Boundary terms in a cluster bound for the Hubbard model on a two-dimensional net with triangles, 8-rings and four sites per cell at n = 1/2

Spin-½ electrons move on an infinite two-dimensional lattice with sites A, B, C and D in each cell. Each cell's bonds, with the far end's cell offset in brackets, are of five types:
  α: A–B, A–D
  β: B–C, C–D
  γ: B–D
  δ: A–A(0,1)
  ζ: D–B(1,1)
Coordination numbers are 4 for A, B and D, and 2 for C.

  H = −Σ_bonds t T_ij + Σ_sites U d_i,

with T_ij = Σ_σ (c†_iσ c_jσ + h.c.), n_i = n_i↑ + n_i↓ and d_i = n_i↑ n_i↓. Here t = 1 and U = 2. There are n = 1/2 electrons per site, or 2 per cell, and e is the ground-state energy per site.

Take the clusters I = A00 B00 C00 D00 B11 and II = A00 B00 C00 D00 A01, with sites numbered 1 to 5 in that order. Sites are named by position, so B10 is site B of cell (1,0). Which equalities between the means of equivalent operators raise their lower bound on e most, starting from equal weights?

Bounds are rounded outwards (lower ones down, upper ones up). Gaps and percentages come from the printed numbers.

Averaging a ground state over the lattice's symmetries keeps its energy and gives equivalent terms equal means. The equivalent sites are B ~ D. So if a cluster operator h has the same total coefficient, for each type of term, as one cell of H − μ Σ n_i, then 4e − 2μ = ⟨h⟩, which is at least the lowest level λ of h over all sectors of particle number and Sᶻ. Each bound has its own best μ, and a cluster's means refer to a mixture of the lowest states of h with the right density. Cluster I has the bonds α 12 14, β 23 34, γ 24, ζ 45. Cluster II has the bonds α 12 14, β 23 34, γ 24, δ 15. Equal weights on all their symmetric copies give
  h on I = −0.5(T_12 + T_14 + T_23 + T_24 + T_34) − T_45 + (2/3) d_1 + 0.8(d_2 + d_4 + d_5) + d_3 − μ[(1/3) n_1 + 0.4(n_2 + n_4 + n_5) + 0.5 n_3],
  h on II = −0.5(T_12 + T_14 + T_23 + T_24 + T_34) − T_15 + (2/3)(d_1 + d_5) + 0.8(d_2 + d_4) + d_3 − μ[(1/3)(n_1 + n_5) + 0.4(n_2 + n_4) + 0.5 n_3],
and, adding the two λ, e ≥ −1.5718 at μ ≈ −0.98. The largest sector has 100 states. Some of the means that should agree are (uncertified)
  d_1 in I 0.014, d_1 in II 0.150, d_5 in II 0.092;
  d_2 in I 0.027, d_4 in I 0.115, d_5 in I 0.019, d_2 in II 0.056;
  d_3 in I 0.008, d_3 in II 0.024;
  T_12 in I 0.681, T_14 in I 0.922, T_12 in II 0.753;
  T_23 in I 0.605, T_34 in I 0.819, T_23 in II 0.920;
  T_24 in I 1.072, T_24 in II 1.098;
  n_1 in I 0.293, n_1 in II 0.831, n_5 in II 0.751;
  n_2 in I 0.399, n_4 in I 0.736, n_5 in I 0.341, n_2 in II 0.556;
  n_3 in I 0.232, n_3 in II 0.449.

Upper bounds come from trial states. Uncorrelated sites, filled at random so as to minimize just the on-site terms, have energy 0. A Hartree–Fock state with no appreciable local spins and about equal densities on equivalent sites gives e ≤ −1.2604. Separate strips holding 20/21 of the bonds, in matrix-product states of bond dimension 120, give e ≤ −1.2574. A gap is the distance from a lower bound to −1.2604, relative to the energy 1.2604 gained over the uncorrelated sites.

If operators F and G are equivalent in the lattice, a multiple of F − G may be added to h, and the best one forces ⟨F⟩ = ⟨G⟩. Below, operators are averaged over the permutations generated by (2 4) in II. We write X_ij = Σ_σ (c†_iσ c_jσ + h.c.) n_i,−σ. For the five types of operator whose means disagree most, among simple ones on up to three orbitals, imposing just the most violated relation gives
  n_1 T_23 in II − n_1 T_23 in I, with mean 0.613: e ≥ −1.5152;
  n_1 T_24 in II − n_1 T_24 in I, with mean 0.606: e ≥ −1.5294;
  n_1 in II − n_1 in I, with mean 0.538: e ≥ −1.5310;
  n_4 in I − n_5 in I, with mean 0.395: e ≥ −1.5476;
  n_1 n_2 in II − n_1 n_2 in I, with mean 0.332: e ≥ −1.5256.
Each step below makes such trials and keeps the best, reoptimizing all coefficients. An arrow is a translation, and ~ another symmetry.
step | F | G | their sites | ⟨F⟩, ⟨G⟩ before | both after | lower bound | its rise as a share of the starting gap
1 | n_1 T_23 in II | n_1 T_23 in I | A00 B00 C00 → A00 B00 C00 | 0.702, 0.089 | 0.382 | −1.5152 | 18%
2 | n_4 in I | n_5 in I | D00 ~ B11 | 0.702, 0.381 | 0.682 | −1.5105 | 1.5%
3 | n_4 T_13 in I | n_2 T_13 in II | D00 A00 C00 ~ B00 A00 C00 | 0.350, 0.101 | 0.140 | −1.5022 | 2.7%
4 | X_12 in II | X_14 in I | A00 B00 ~ A00 D00 | 0.306, 0.164 | 0.252 | −1.4965 | 1.8%
5 | n_5 in I | n_2 in I | B11 → B00 | 0.627, 0.495 | 0.571 | −1.4936 | 0.9%
6 | T_12 in I | T_12 in II | A00 B00 → A00 B00 | 1.010, 0.845 | 0.861 | −1.4913 | 0.7%
7 | n_1 T_23 in II | n_1 T_34 in I | A00 B00 C00 ~ A00 C00 D00 | 0.370, 0.233 | 0.363 | −1.4867 | 1.5%
8 | T_12 in I | T_14 in I | A00 B00 ~ A00 D00 | 0.884, 0.776 | 0.872 | −1.4851 | 0.5%
9 | n_1 T_24 in II | n_1 T_24 in I | A00 B00 D00 → A00 B00 D00 | 0.467, 0.374 | 0.430 | −1.4836 | 0.5%
10 | n_2 n_4 in I | n_2 n_4 in II | B00 D00 → B00 D00 | 0.206, 0.142 | 0.167 | −1.4825 | 0.4%
11 | T_23 in II | T_34 in I | B00 C00 ~ C00 D00 | 0.787, 0.713 | 0.745 | −1.4812 | 0.4%
12 | X_45 in I | X_54 in I | D00 B11 ~ B11 D00 | 0.226, 0.184 | 0.215 | −1.4800 | 0.4%

At step 4 the largest mismatch, 0.199 between n_4 T_12 in I and n_2 T_14 in I, would have gained 0.0018, against 0.0057 for the one kept. Steps 1, 3, 4, 7, 9, 10 and 12 bring in operators that h did not contain. Rounded to three decimals, the final certificate, at μ = −0.943, adds to h
  0.029(n_1 T_23 in II − n_1 T_23 in I) + 0.735(n_4 in I − n_5 in I) + 0.131(n_4 T_13 in I − n_2 T_13 in II) + 0.295(X_12 in II − X_14 in I) + 0.468(n_5 in I − n_2 in I) − 0.006(T_12 in I − T_12 in II) + 0.155(n_1 T_23 in II − n_1 T_34 in I) + 0.239(T_12 in I − T_14 in I) + 0.191(n_1 T_24 in II − n_1 T_24 in I) + 0.225(n_2 n_4 in I − n_2 n_4 in II) + 0.153(T_23 in II − T_34 in I) + 0.219(X_45 in I − X_54 in I).
With 0, 1, 2, … electrons the lowest levels are about 0.00, −1.15, −2.170, −2.170, −2.148, −1.85, −1.32, −0.01, 1.69, 5.08, 8.80 on I; 0.00, −1.08, −1.864, −1.864, −1.66, −0.93, 0.08, 1.16, 2.78, 4.65, 6.74 on II. The proved minima give e ≥ [−2.1702 − 1.8640 − 0.943 × 2]/4 ≥ −1.4801. A separate certificate, not shown, has less rounded coefficients, and its own minima over all particle numbers give −1.4800.

Optimizing the weights of H's terms imposes 17 relations and gives −1.4703. Whole families, with S_i the spin at i, P_ij = c†_i↑ c†_i↓ c_j↓ c_j↑ + h.c., Y_ij = Σ_σ (c†_iσ c_jσ + h.c.)(n_i,−σ − n_j,−σ)², S_ij = ½ c†_i σ c_j + h.c. (σ being the Pauli matrices) and R_kij = c†_k↑ c†_k↓ (c_i↓ c_j↑ + c_j↓ c_i↑) + h.c., add to that:
family | more relations | lower bound | share of that gap closed
+ X_ij | 14 | −1.4686 | 0.8%
+ R_kij | 12 | −1.4691 | 0.6%
+ S_k·S_ij | 12 | −1.4693 | 0.5%
+ n_k T_ij | 12 | −1.4693 | 0.5%
+ Y_ij | 6 | −1.4694 | 0.4%
+ S_i·S_j | 6 | −1.4694 | 0.4%
+ n_i n_j | 6 | −1.4695 | 0.4%
+ n_i d_j | 14 | −1.4696 | 0.3%
+ n_k S_i·S_j | 12 | −1.4697 | 0.3%
+ T_ij | 1 | −1.4697 | 0.3%
+ d_k T_ij | 12 | −1.4698 | 0.2%
+ n_k n_i n_j | 4 | −1.4699 | 0.2%
+ P_ij | 6 | −1.4701 | 0.1%
+ the families on up to two orbitals together | 59 | −1.4681 | 1.0%
The first eight families' largest mismatches at the optimized weights are X_13 in I 0.173 against X_13 in II 0.150; R_124 in I 0.177 against R_124 in II 0.146; S_3·S_24 in II −0.103 against S_3·S_24 in I −0.121; n_3 T_24 in I 0.181 against n_3 T_24 in II 0.160; Y_23 in I 0.261 against Y_23 in II 0.240; S_2·S_3 in II −0.051 against S_2·S_3 in I −0.061; n_2 n_3 in I 0.091 against n_2 n_3 in II 0.080; n_3 d_1 in II 0.017 against n_3 d_1 in I 0.012.
The families d_i d_j and d_k S_i·S_j, with 18 relations in all, gain next to nothing alone and have no row. The last row took 2 s from a warm start, and the twelve chosen relations reach 89% of its gain over their starting point.

The gap 0.2077 of the best bound splits among the terms of H by the difference of their uncertified means:
term | coefficient per site | mean in the bound | in the best trial state | part of the gap
d_i on A | 0.5 | 0.0793 | 0.0559 | −0.0117
d_i on B and D | 1 | 0.0479 | 0.0846 | 0.0367
d_i on C | 0.5 | 0.0126 | 0.0331 | 0.0103
T_ij on α bonds | −0.5 | 0.8335 | 0.9225 | −0.0445
T_ij on β bonds | −0.5 | 0.7542 | 0.8828 | −0.0643
T_ij on γ bonds | −0.25 | 1.0083 | 1.0765 | −0.0171
T_ij on δ bonds | −0.25 | 1.2248 | 0.4374 | 0.1969
T_ij on ζ bonds | −0.25 | 0.8394 | 0.4340 | 0.1014

Result: −1.4681 ≤ e ≤ −1.2604, a gap of 16%. The lower bound comes from adding the families on up to two orbitals together, by a separate certificate that is not shown.